Barta and Temple with polynomials for a Coulomb-plus-linear potential in a ball

(a) A particle in the unit ball, with ψ = 0 on the boundary, has H = −∇² + V with V = −2/r − 4r (ħ²/2m = 1). E₀ is its lowest energy with angular momentum ℓ = 2. Enclose E₀.
(b) As in (a), with V = −2/r − 8r.
(c) As in (a), with V = −2/r − 30r.

Bounds are rounded outwards (lower ones down, upper ones up), the second level without V is rounded down, and energy variances are rounded up. Gaps and percentages come from the rounded numbers as printed.

(a) Writing ψ = r²Yf(r), with Y a spherical harmonic, makes f a radial function in 7 dimensions, with ∇²f = f″ + 6f′/r and weight r⁶.

If f > 0 inside, Barta's inequality gives E₀ ≥ inf U, where U = Hf/f.

For f = (1 − r)(1 − 3r/4) = 1 − 7r/4 + 3r²/4, Hf = 17/(2r) − 7 − 11r/2 + 7r² − 3r³, and
  r(4 − 3r)(U − 103/4) = 34 − 97r + 245r²/4 + 12r³ = (r − 2/3)²(305/4 + 12r) + (r − 1/3)² ≥ 0
so E₀ ≥ 103/4 = 25.75.

Without V the second level of this sector is j² > 82, with j the second zero of the Bessel function of order 5/2. As for hydrogen, −(1/25)∇² − 2/r ≥ −(1/3)²/(1/25) = −25/9, which leaves 24/25 of the kinetic energy. As
  V + 2/r + 4 = 4 − 4r = 4(1 − r) ≥ 0
H's second level is E₁ ≥ 1968/25 − 25/9 − 4 > 71 = ρ. If E₁ ≥ ρ, then (H − E₀)(H − ρ) ≥ 0, so a state of mean energy η < ρ and variance σ² gives Temple's bounds η − σ²/(ρ − η) ≤ E₀ ≤ η.

For f = 1 − 4r/3 + r³/3, (H − 27)f = 6/r − 73/3 + 24r + 14r²/3 − 9r³ − 4r⁴/3. Averaging over the normalized measure, ⟨rⁿ⟩ = 7/(n + 7). Then
  ‖f‖² = ⟨1 − 8r/3 + 16r²/9 + 2r³/3 − 8r⁴/9 + r⁶/9⟩ = 1 − 7/3 + 112/81 + 7/15 − 56/99 + 7/117 = 592/57915
  (f, (H − 27)f) = ⟨6/r − 97/3 + 508r/9 − 76r²/3 − 70r³/3 + 56r⁴/3 + 10r⁵/3 − 3r⁶ − 4r⁷/9⟩ = 7 − 97/3 + 889/18 − 532/27 − 49/3 + 392/33 + 35/18 − 21/13 − 2/9 = 16/3861
  ‖(H − 27)f‖² = ⟨36/r² − 292/r + 7921/9 − 1112r + 2168r²/9 + 646r³ − 1036r⁴/3 − 148r⁵ + 617r⁶/9 + 24r⁷ + 16r⁸/9⟩ = 252/5 − 1022/3 + 7921/9 − 973 + 15176/81 + 2261/5 − 7252/33 − 259/3 + 4319/117 + 12 + 112/135 = 3227/57915
so η = 27 + (16/3861)/(592/57915) = 1014/37 and σ² = (3227/57915)/(592/57915) − (15/37)² < 5.29. Thus E₀ ≥ 1014/37 − 5.29/(71 − 1014/37) > 27.284.

So 27.284 ≤ E₀ ≤ 27.406, a gap of 0.37% of the kinetic energy (33.2). Numerically (uncertified) E₀ ≈ 27.3577. On the same scale the lower bounds 25.750 and 27.284 miss it by 4.8% and 0.22%, and the upper by 0.15%.

(b) For f = (1 − r)(1 − 3r/4) = 1 − 7r/4 + 3r²/4, Hf = 17/(2r) − 7 − 19r/2 + 14r² − 6r³, and
  r(4 − 3r)(U − 23) = 34 − 86r + 37r² + 24r³ = 24r(r − 2/3)² + 69(r − 145/207)² + 89/621 ≥ 0
so E₀ ≥ 23.

As for hydrogen, −(1/25)∇² − 2/r ≥ −(1/3)²/(1/25) = −25/9, which leaves 24/25 of the kinetic energy. As
  V + 2/r + 8 = 8 − 8r = 8(1 − r) ≥ 0
H's second level is E₁ ≥ 1968/25 − 25/9 − 8 > 67 = ρ.

For f = 1 − 4r/3 + r³/3, (H − 25)f = 6/r − 67/3 + 52r/3 + 10r² − 25r³/3 − 8r⁴/3. Averaging over the normalized measure, ⟨rⁿ⟩ = 7/(n + 7). Then
  ‖f‖² = ⟨1 − 8r/3 + 16r²/9 + 2r³/3 − 8r⁴/9 + r⁶/9⟩ = 1 − 7/3 + 112/81 + 7/15 − 56/99 + 7/117 = 592/57915
  (f, (H − 25)f) = ⟨6/r − 91/3 + 424r/9 − 100r²/9 − 262r³/9 + 128r⁴/9 + 62r⁵/9 − 25r⁶/9 − 8r⁷/9⟩ = 7 − 91/3 + 371/9 − 700/81 − 917/45 + 896/99 + 217/54 − 175/117 − 4/9 = −233/115830
  ‖(H − 25)f‖² = ⟨36/r² − 268/r + 6361/9 − 5888r/9 − 2216r²/9 + 6182r³/9 − 628r⁴/9 − 2332r⁵/9 + 145r⁶/9 + 400r⁷/9 + 64r⁸/9⟩ = 252/5 − 938/3 + 6361/9 − 5152/9 − 15512/81 + 21637/45 − 4396/99 − 4081/27 + 1015/117 + 200/9 + 448/135 = 2692/57915
so η = 25 + (−233/115830)/(592/57915) = 29367/1184 and σ² = (2692/57915)/(592/57915) − (233/1184)² < 4.51. Thus E₀ ≥ 29367/1184 − 4.51/(67 − 29367/1184) > 24.696.

So 24.696 ≤ E₀ ≤ 24.804, a gap of 0.33% of the kinetic energy (33.2). Numerically (uncertified) E₀ ≈ 24.7678. On the same scale the lower bounds 23.000 and 24.696 miss it by 5.3% and 0.22%, and the upper by 0.11%.

(c) For f = (1 − r)(1 − r/2) = 1 − 3r/2 + r²/2, Hf = 7/r − 4 − 31r + 45r² − 15r³, and
  r(2 − r)(1 − r)(U − 6) = 14 − 20r − 44r² + 84r³ − 30r⁴ = r(r − 2/3)²(44 − 30r) + 28(r − 89/126)² + 17/567 ≥ 0
so E₀ ≥ 6.

For f = (1 − r)(1 + 2r/3 − 17r²/15) = 1 − r/3 − 9r²/5 + 17r³/15, Hf = 388/15 − 268r/5 + 116r²/15 + 54r³ − 34r⁴, and
  (15 + 10r − 17r²)(U − 9) = 253 − 506r − 147r² + 510r³ = 510r(r − 7/10)² + 567(r − 2/3)² + 1 + r/10 ≥ 0
so E₀ ≥ 9.

As for hydrogen, −(1/25)∇² − 2/r ≥ −(1/3)²/(1/25) = −25/9, which leaves 24/25 of the kinetic energy. As
  V + 2/r + 30 = 30 − 30r = 30(1 − r) ≥ 0
H's second level is E₁ ≥ 1968/25 − 25/9 − 30 > 45 = ρ.

For f = 1 − r/2 − 3r²/2 + r³, (H − 10)f = 1/r + 12 − 46r + 28r² + 35r³ − 30r⁴. Averaging over the normalized measure, ⟨rⁿ⟩ = 7/(n + 7). Then
  ‖f‖² = ⟨1 − r − 11r²/4 + 7r³/2 + 5r⁴/4 − 3r⁵ + r⁶⟩ = 1 − 7/8 − 77/36 + 49/20 + 35/44 − 7/4 + 7/13 = 1031/51480
  (f, (H − 10)f) = ⟨1/r + 23/2 − 107r/2 + 34r² + 102r³ − 271r⁴/2 − 19r⁵/2 + 80r⁶ − 30r⁷⟩ = 7/6 + 23/2 − 749/16 + 238/9 + 357/5 − 1897/22 − 133/24 + 560/13 − 15 = 679/102960
  ‖(H − 10)f‖² = ⟨1/r² + 24/r + 52 − 1048r + 2858r² − 1796r³ − 3156r⁴ + 4720r⁵ − 455r⁶ − 2100r⁷ + 900r⁸⟩ = 7/5 + 28 + 52 − 917 + 20006/9 − 6286/5 − 22092/11 + 8260/3 − 245 − 1050 + 420 = 29/495
so η = 10 + (679/102960)/(1031/51480) = 21299/2062 and σ² = (29/495)/(1031/51480) − (679/2062)² < 2.82. Thus E₀ ≥ 21299/2062 − 2.82/(45 − 21299/2062) > 10.247.

So 10.247 ≤ E₀ ≤ 10.330, a gap of 0.25% of the kinetic energy (33.4). Numerically (uncertified) E₀ ≈ 10.3053. On the same scale the lower bounds 6.000, 9.000 and 10.247 miss it by 13%, 3.9% and 0.17%, and the upper by 0.074%.